A two-electron InAs quantum dot in a magnetic field

Two electrons move in a continuous plane with ħω₀ = 5 meV of parabolic confinement and a perpendicular field of 1 T. InAs is modelled by one band with m* = 0.023, dielectric constant 15.2 and |g*| = 15, taking 1 hartree = 27211.4 meV and μ_B = 0.057884 meV/T as exact. Is the ground state a singlet or a triplet?

Bounds on ε, on energies and on the fields at which levels change order are rounded outwards (lower ones down, upper ones up). Percentages come from the printed bounds.

In meV, ½ħω_c = 0.057884 × 1/0.023 = 2.5167, ħω = √(5² + 2.5167²) = 5.5977, and the effective hartree is 27211.4 × 0.023/15.2² = 2.7089. So the relative motion is p² + r²/4 + λ/r with λ = √(2.7089/5.5977) = 0.69565. If λ/r raises its lowest level of angular momentum m by ε, the energy is 5.5977(2 + m + ε) − 2.5167m, less 15 × 0.057884 × 1 = 0.8683 for the triplets of odd m. Only m ≥ 0 can win.

In the free state, Bazley gives ε ≥ min(λ/⟨r⟩, 2), and first order ε ≤ λ⟨r⟩/(2m + 1). The tangent 1/r ≥ 3/2a − r²/2a³ leaves an oscillator.
m | ⟨r⟩ | Bazley | a | tangent | first order
0 | √(π/2) | 0.555 | 1.6 | 0.6522 + 1(√0.6603 − 1), so 0.464 | 0.872
1 | (3/2)√(π/2) | 0.370 | 2.1 | 0.4969 + 2(√0.8498 − 1), so 0.340 | 0.436
2 | (15/8)√(π/2) | 0.296 | 2.5 | 0.4174 + 3(√0.9110 − 1), so 0.280 | 0.327

Now let f be that state times n powers of r. Rayleigh–Ritz gives upper bounds, and the inner projection λ/r ≥ λ|g⟩⟨g|r|g⟩⁻¹⟨g|, on the functions g = (free Hamiltonian − energy)f, gives lower ones.
m | at λ = 0 | simple bounds | n = 8
0 | 11.195 | [14.302, 16.077] | [15.32570, 15.32571]
1 | 13.408 | [15.479, 15.849] | [15.76449, 15.76450]
2 | 17.357 | [19.014, 19.188] | [19.15804, 19.15805]
The tangent at a = 2.9 puts m = 3 above 20.936 even with the Zeeman term, and rises by about 2.9 for each further m. So the ground state is the m = 0 singlet, with the m = 1 triplet 0.43878 to 0.43880 meV higher. Of the listed m, the simple bounds would leave m = 0 and 1 open.

The first five m have these energies at other fields, where a higher m may lie lower.
B (T) | ħω | λ | m = 0 | m = 1 | m = 2 | m = 3 | m = 4
0 | √(25 + 0²) = 5.000 | 0.7361 | [13.871, 13.872] | [17.222, 17.223] | [21.700, 21.701] | [26.426, 26.427] | [31.252, 31.253]
0.25 | √(25 + 0.6292²) = 5.039 | 0.7332 | [13.967, 13.968] | [16.503, 16.504] | [20.606, 20.607] | [24.524, 24.525] | [28.977, 28.978]
0.5 | √(25 + 1.258²) = 5.156 | 0.7248 | [14.252, 14.253] | [16.033, 16.034] | [19.834, 19.835] | [23.019, 23.020] | [27.174, 27.175]
1.5 | √(25 + 3.775²) = 6.265 | 0.6576 | [16.934, 16.935] | [16.215, 16.216] | [19.416, 19.417] | [20.296, 20.297] | [23.893, 23.894]
2 | √(25 + 5.0334²) = 7.0947 | 0.6179 | [18.915, 18.916] | [17.177, 17.178] | [20.343, 20.344] | [20.339, 20.340] | [23.928, 23.929]
3 | √(25 + 7.550²) = 9.056 | 0.5469 | [23.533, 23.534] | [20.030, 20.031] | [23.420, 23.421] | [21.947, 21.948] | [25.821, 25.822]

These selected pairs of levels provably change order:
m | n | between (T) | width/upper end | time
0 and 1 | 2 | 1.176 and 1.190 | 1.2% | 0.35 s
0 and 1 | 3 | 1.18109 and 1.18181 | 0.061% | 0.32 s
0 and 1 | 4 | 1.18131 and 1.18138 | 0.0059% | 0.32 s
0 and 1 | 6 | 1.18133 and 1.18134 | 0.00085% | 0.31 s
1 and 3 | 8 | 6.39719 and 6.39720 | 0.00016% | 0.34 s